Thermal correlation of the spin-½ Heisenberg antiferromagnet in a field on the chain at T = 3

The infinite chain has a site at each integer. Bonds join sites that differ by 1. Each site has Pauli matrices σ = (X, Y, Z), and H is the sum of σᵢ·σⱼ over bonds and −Zᵢ over sites. Bound ⟨Z₁Z₂⟩, where spin 1 is on the site at 0 and spin 2 is on the site at 1, in any equilibrium state at temperature T = 3 that has all of H's symmetries.

Bounds are rounded outwards (lower ones down, upper ones up), unless marked "about". Gaps come from the printed numbers.

In equilibrium no local operator a can lower the free energy, which gives the energy–entropy balance ⟨a†[H,a]⟩/T ≥ ⟨a†a⟩ ln(⟨a†a⟩/⟨aa†⟩). The right side is convex, and so at least its tangent (1 + t)⟨a†a⟩ − c⟨aa†⟩ whenever c ≥ eᵗ.

Let spins 3 and 4 be those at positions −1 and 2. Then [H, X₁] = −2iZ₁Y₂ − 2iZ₁Y₃ + 2iY₁Z₂ + 2iY₁Z₃ − 2iY₁ and [H, Z₁] = −2iY₁X₂ − 2iY₁X₃ + 2iX₁Y₂ + 2iX₁Y₃, and so on. Symmetry, with complex conjugation, reduces the averages needed below to m₁ = ⟨Z₁Z₂⟩, m₂ = ⟨Z₁⟩, m₃ = ⟨X₁X₂⟩, m₄ = ⟨Z₁Z₂Z₃⟩, m₅ = ⟨Z₂Z₃⟩ and m₆ = ⟨X₂X₃⟩. Each inequality is scaled to whole numbers.

For a lower bound:
a = X₂ + iY₂ + Z₁X₂ + iZ₁Y₂ has ⟨a†a⟩ = 4 − 4m₁, ⟨aa†⟩ = 4 + 4m₁ + 8m₂ and ⟨a†[H,a]⟩ = −8m₁ + 8m₂ − 32m₃ − 8m₄ + 8m₅, and with t = 3/2, c = 9/2 gives 6 + 19m₁ + 29m₂ − 8m₃ − 2m₄ + 2m₅ ≥ 0.
a = X₂ − iY₂ − Z₁X₂ + iZ₁Y₂ has ⟨a†a⟩ = 4 − 4m₁, ⟨aa†⟩ = 4 + 4m₁ − 8m₂ and ⟨a†[H,a]⟩ = 16 − 24m₁ − 8m₂ − 32m₃ + 8m₄ + 8m₅, and with t = 2, c = 15/2 gives 35 + 51m₁ − 94m₂ − 16m₃ + 4m₄ + 4m₅ ≥ 0.
a = X₂ − X₁ − iY₁Z₂ + iZ₁Y₂ has ⟨a†a⟩ = 4 − 4m₁ − 8m₃, ⟨aa†⟩ = 4 + 4m₁ and ⟨a†[H,a]⟩ = 16 − 24m₁ − 48m₃ + 8m₅ + 16m₆, and with t = 2, c = 15/2 gives 35 + 51m₁ + 12m₃ + 4m₅ + 8m₆ ≥ 0.
The positive operator (1 − X₂X₃)(1 − Y₂Y₃) gives 1 − m₅ − 2m₆ ≥ 0.
Added with weights 13, 4, 14, 54, these make 762 + 1165m₁ + m₂ − 10m₄ + 44m₅ + 4m₆ ≥ 0. As no m exceeds 1 in size, m₁ ≥ −821/1165, about −0.705.

For an upper bound:
a = X₁X₂ + Y₁Y₂ has ⟨a†a⟩ = 2 − 2m₁, ⟨aa†⟩ = 2 − 2m₁ and ⟨a†[H,a]⟩ = −8m₁ − 8m₃ + 8m₅, and with t = 0, c = 1 gives −m₁ − m₃ + m₅ ≥ 0.
a = X₁X₂ + Y₁Y₂ − Z₁Z₂ has ⟨a†a⟩ = 3 − 2m₁ + 4m₃, ⟨aa†⟩ = 3 − 2m₁ + 4m₃ and ⟨a†[H,a]⟩ = −8m₁ − 16m₃ + 8m₅ − 16m₆, and with t = 0, c = 1 gives −m₁ − 2m₃ + m₅ − 2m₆ ≥ 0.
a = X₂ − X₁Z₂ + iY₁ − iZ₁Y₂ has ⟨a†a⟩ = 4 + 4m₁, ⟨aa†⟩ = 4 − 4m₁ and ⟨a†[H,a]⟩ = −8 − 16m₁ − 16m₃ − 8m₅, and with t = 0, c = 1 gives −1 − 5m₁ − 2m₃ − m₅ ≥ 0.
a = Z₂ − iX₁Y₂ + iY₁X₂ − Z₁ has ⟨a†a⟩ = 4 − 4m₁ − 8m₃, ⟨aa†⟩ = 4 − 4m₁ + 8m₃ and ⟨a†[H,a]⟩ = 16 − 24m₁ − 48m₃ + 8m₅ + 16m₆, and with t = 3/2, c = 9/2 gives 5 − 6m₁ + 15m₃ + m₅ + 2m₆ ≥ 0.
Added with weights 3, 1, 5, 1, these make −35m₁ ≥ 0. So m₁ ≤ 0.

Imposing this for every a on k connected sites, at 12 equally spaced t up to ±2.2, with stationarity and positive density matrices on k + 1 sites, is a semidefinite program. Gaps are relative to the size of a 14-site cluster's uncertified −0.31.
k | shapes of k sites | unknown averages | m₁ ≥ | m₁ ≤ | gap | time
1 | 1 | 3 | −1.000 | 0.369 | 442% | 0.1 s
2 | 1 | 8 | −0.645 | −0.024 | 200% | 0.1 s
3 | 1 | 23 | −0.488 | −0.129 | 116% | 0.9 s
4 | 1 | 71 | −0.404 | −0.205 | 64% | 43 s

At k = 3, the range is [−1.000, 1.000] without the balance inequalities, [−0.756, −0.116] with only the negative t, [−0.488, −0.112] with only the positive t, and [−0.517, −0.124] with four t up to ±1.8. Leaving out stationarity gives [−0.492, −0.128]. At other temperatures, with the t spaced to suit, it is [−0.100, −0.068] at T = 12, [−0.230, −0.106] at T = 6, [−0.722, −0.160] at T = 3/2 and [−0.757, −0.194] at T = 3/4.